The vorticity at which a superconducting ring nucleates in a non-uniform field

The linearized Ginzburg–Landau operator H = (−i∇ − A)² − 16r² acts on the continuum ring 1/3 < r < 1, with ψ = 0 at r = 1/3 and ∂ψ/∂r = −2ψ at r = 1. The field is B = 4 − 16r², in the hole too, plus a line of 2/3 flux quanta at the centre, so A_φ = (2/3)/r + 2r − 4r³. Which angular factor e^(imφ) has the lowest level E, and what is E?

Bounds are rounded outwards (lower ones down, upper ones up). Gaps come from the printed numbers.

The enclosed flux is Φ = 2/3 + 2r² − 4r⁴ quanta, and sector m has the potential (m − Φ)²/r² − 16r². Since −4/3 ≤ Φ ≤ 11/12, any m < −2 or m > 1 has a higher potential everywhere than the nearer of those two, and can't be lowest. Put r = 1/3 + (2/3)x and call the radial function f(x). For f > 0 obeying the boundary conditions, a sector's lowest level lies within the range of Hf/f (Barta). When its numerator and denominator are expanded in x^j(1 − x)^(n − j), with n the larger degree, Hf/f is a weighted mean of the ratios of their coefficients. Numerical solutions suggest separating the sectors at −0.2.

m = 0: Hf = [−(6561 + 26244x + 26244x²)f″ − (13122 + 26244x)f′ + (13312 − 19712x − 131072x² − 243200x³ − 156416x⁴ + 4096x⁵ + 77824x⁶ + 65536x⁷ + 16384x⁸)f]/(2916 + 11664x + 11664x²), with f′(1) = −(4/3)f(1).
  f = x(17 − 17x + 29x² − 52x³ + 64x⁴ − 63x⁵ + 36x⁶ − 8x⁷), f′ = 17 − 34x + 87x² − 208x³ + 320x⁴ − 378x⁵ + 252x⁶ − 64x⁷,
  Hf/f = (−11507 − 195411x + 1175398x² − 3363055x³ + 1100938x⁴ + 9932236x⁵ − 15500552x⁶ + 6678528x⁷ + 979200x⁸ − 7552x⁹ − 947712x¹⁰ − 80896x¹¹ − 155648x¹² + 352256x¹³ + 32768x¹⁴ − 65536x¹⁵)/(24786 + 74358x + 42282x² − 5832x³ − 40824x⁴ − 21870x⁵ + 58320x⁶ − 169128x⁷ + 163296x⁸ − 46656x⁹).
The ratios are −11507/24786 ≈ −0.46, −368016/446148 ≈ −0.82, −2768591/3685824 ≈ −0.75, −11100967/18588042 ≈ −0.60, −34411337/64086390 ≈ −0.54, −93917180/160101522 ≈ −0.59, −203894489/299461536 ≈ −0.68, −317062827/426960720 ≈ −0.74, −339689277/467445006 ≈ −0.73, −248689440/392324472 ≈ −0.63, −124515657/249749568 ≈ −0.50, −42770349/118070298 ≈ −0.36, −10434663/40003146 ≈ −0.26, −2417364/9146034 ≈ −0.26, −611631/1259712 ≈ −0.49, −76545/78732 ≈ −0.97, all below −0.2.

m = −2: Hf = [−(6561 + 26244x + 26244x²)f″ − (13122 + 26244x)f′ + (206416 + 32128x − 162176x² − 409088x³ − 239360x⁴ + 4096x⁵ + 77824x⁶ + 65536x⁷ + 16384x⁸)f]/(2916 + 11664x + 11664x²).
  f = x(6 − 6x + 10x² − 7x³), f′ = 6 − 12x + 30x² − 28x³,
  Hf/f = (289941 − 458262x + 277072x² + 83556x³ − 207072x⁴ − 373728x⁵ + 228096x⁶ + 410688x⁷ + 113664x⁸ + 3072x⁹ − 73728x¹⁰ − 28672x¹¹)/(4374 + 13122x + 7290x² + 6561x³ + 8748x⁴ − 20412x⁵).
The ratios are 289941/4374 ≈ 66.29, 2731089/61236 ≈ 44.60, 11641207/379080 ≈ 30.71, 29795679/1384371 ≈ 21.52, 51125058/3341736 ≈ 15.30, 61508106/5613300 ≈ 10.96, 51698142/6674724 ≈ 7.75, 28903230/5576850 ≈ 5.18, 10117305/3174066 ≈ 3.19, 2773845/1154736 ≈ 2.40, 1133595/236196 ≈ 4.80, 264627/19683 ≈ 13.44, all above −0.2.

m = −1: Hf = [−(6561 + 26244x + 26244x²)f″ − (13122 + 26244x)f′ + (83620 + 6208x − 146624x² − 326144x³ − 197888x⁴ + 4096x⁵ + 77824x⁶ + 65536x⁷ + 16384x⁸)f]/(2916 + 11664x + 11664x²).
  f = x(6 − 6x + 19x² − 35x³ + 37x⁴ − 26x⁵ + 8x⁶), f′ = 6 − 12x + 57x² − 140x³ + 185x⁴ − 156x⁵ + 56x⁶,
  Hf/f = (34347 − 409383x + 2094242x² − 2959889x³ − 1551252x⁴ + 6607076x⁵ − 3553824x⁶ − 637632x⁷ + 512640x⁸ + 555264x⁹ − 396288x¹⁰ − 69632x¹¹ − 237568x¹² + 49152x¹³ + 65536x¹⁴)/(8748 + 26244x + 27702x² + 24786x³ − 39366x⁴ − 26244x⁵ + 75816x⁶ − 104976x⁷ + 46656x⁸).
The ratios are 34347/8748 ≈ 3.93, 71475/148716 ≈ 0.48, −102160/1164942 ≈ −0.09, 2741449/5588514 ≈ 0.49, 21407750/18324144 ≈ 1.17, 65087750/43315722 ≈ 1.50, 110639745/75916602 ≈ 1.46, 119890242/100010052 ≈ 1.20, 94027311/99316044 ≈ 0.95, 65860479/73774800 ≈ 0.89, 47272410/40172274 ≈ 1.18, 29433861/15450426 ≈ 1.91, 12188880/3936600 ≈ 3.10, 2420280/590490 ≈ 4.10, 102789/39366 ≈ 2.61, all above −0.2.

m = 1: Hf = [−(6561 + 26244x + 26244x²)f″ − (13122 + 26244x)f′ − (4508 + 45632x + 115520x² + 160256x³ + 114944x⁴ − 4096x⁵ − 77824x⁶ − 65536x⁷ − 16384x⁸)f]/(2916 + 11664x + 11664x²).
  f = x(10 − 10x + 12x² − 22x³ + 30x⁴ − 32x⁵ + 20x⁶ − 5x⁷), f′ = 10 − 20x + 36x² − 88x³ + 150x⁴ − 192x⁵ + 140x⁶ − 40x⁷,
  Hf/f = (1852 + 2166x + 139806x² − 768505x³ + 613742x⁴ + 2193048x⁵ − 4264468x⁶ + 2212995x⁷ − 12528x⁸ + 21008x⁹ − 134784x¹⁰ − 57024x¹¹ − 17408x¹² + 99328x¹³ − 20480x¹⁵)/(7290 + 21870x + 8748x² − 10206x³ − 7290x⁴ + 8748x⁶ − 38637x⁷ + 43740x⁸ − 14580x⁹).
The ratios are 1852/7290 ≈ 0.25, 29946/131220 ≈ 0.23, 364590/1080378 ≈ 0.34, 2088739/5410638 ≈ 0.39, 5612954/18464112 ≈ 0.30, 5937118/45531882 ≈ 0.13, −4082396/83887488 ≈ −0.05, −18270162/117630711 ≈ −0.16, −19526328/126541278 ≈ −0.15, −6647022/104319900 ≈ −0.06, 3702078/65252790 ≈ 0.06, 4054779/30349728 ≈ 0.13, 1078434/10141848 ≈ 0.11, −129762/2296350 ≈ −0.06, −58320/314928 ≈ −0.19, 8748/19683 ≈ 0.44, all above −0.2.

So the ground state has m = 0. Polynomials fitted to flatten Hf/f about the numerical energies, checked exactly, for it and for m = 1, which lies about 0.579 higher:
degree | E ≥ | E ≤ | m = 1 level ≥ | ≤ | E's gap/splitting | seconds
3 | −7 | 20 | −3 | 14 | 47 | 0.006
4 | −4 | 10 | −3 | 8 | 24 | 0.02
6 | −1.3 | 0.3 | −0.37 | 0.54 | 2.8 | 0.02
8 | −0.60 | −0.47 | 0.006 | 0.085 | 0.22 | 0.03
11 | −0.5377 | −0.5333 | 0.0425 | 0.0450 | 0.0076 | 0.04
15 | −0.535540 | −0.535503 | 0.043726 | 0.043745 | 6.4e-5 | 0.05
20 | −0.535521546 | −0.535521468 | 0.043735438 | 0.043735475 | 1.3e-7 | 0.1

The candidate sectors' lowest levels are about 7.487 (m = −2), 2.091 (m = −1), −0.5355 (m = 0) and 0.0437 (m = 1).

The lowest sector as B is scaled, with the flux line fixed:
factor | m | lower | upper
0.3 | 1 | −0.9659 | −0.9658
0.55 | 0 | −0.7629 | −0.7628
0.85 | 0 | −0.6497 | −0.6496
1 | 0 | −0.5356 | −0.5355
1.1 | 0 | −0.4384 | −0.4383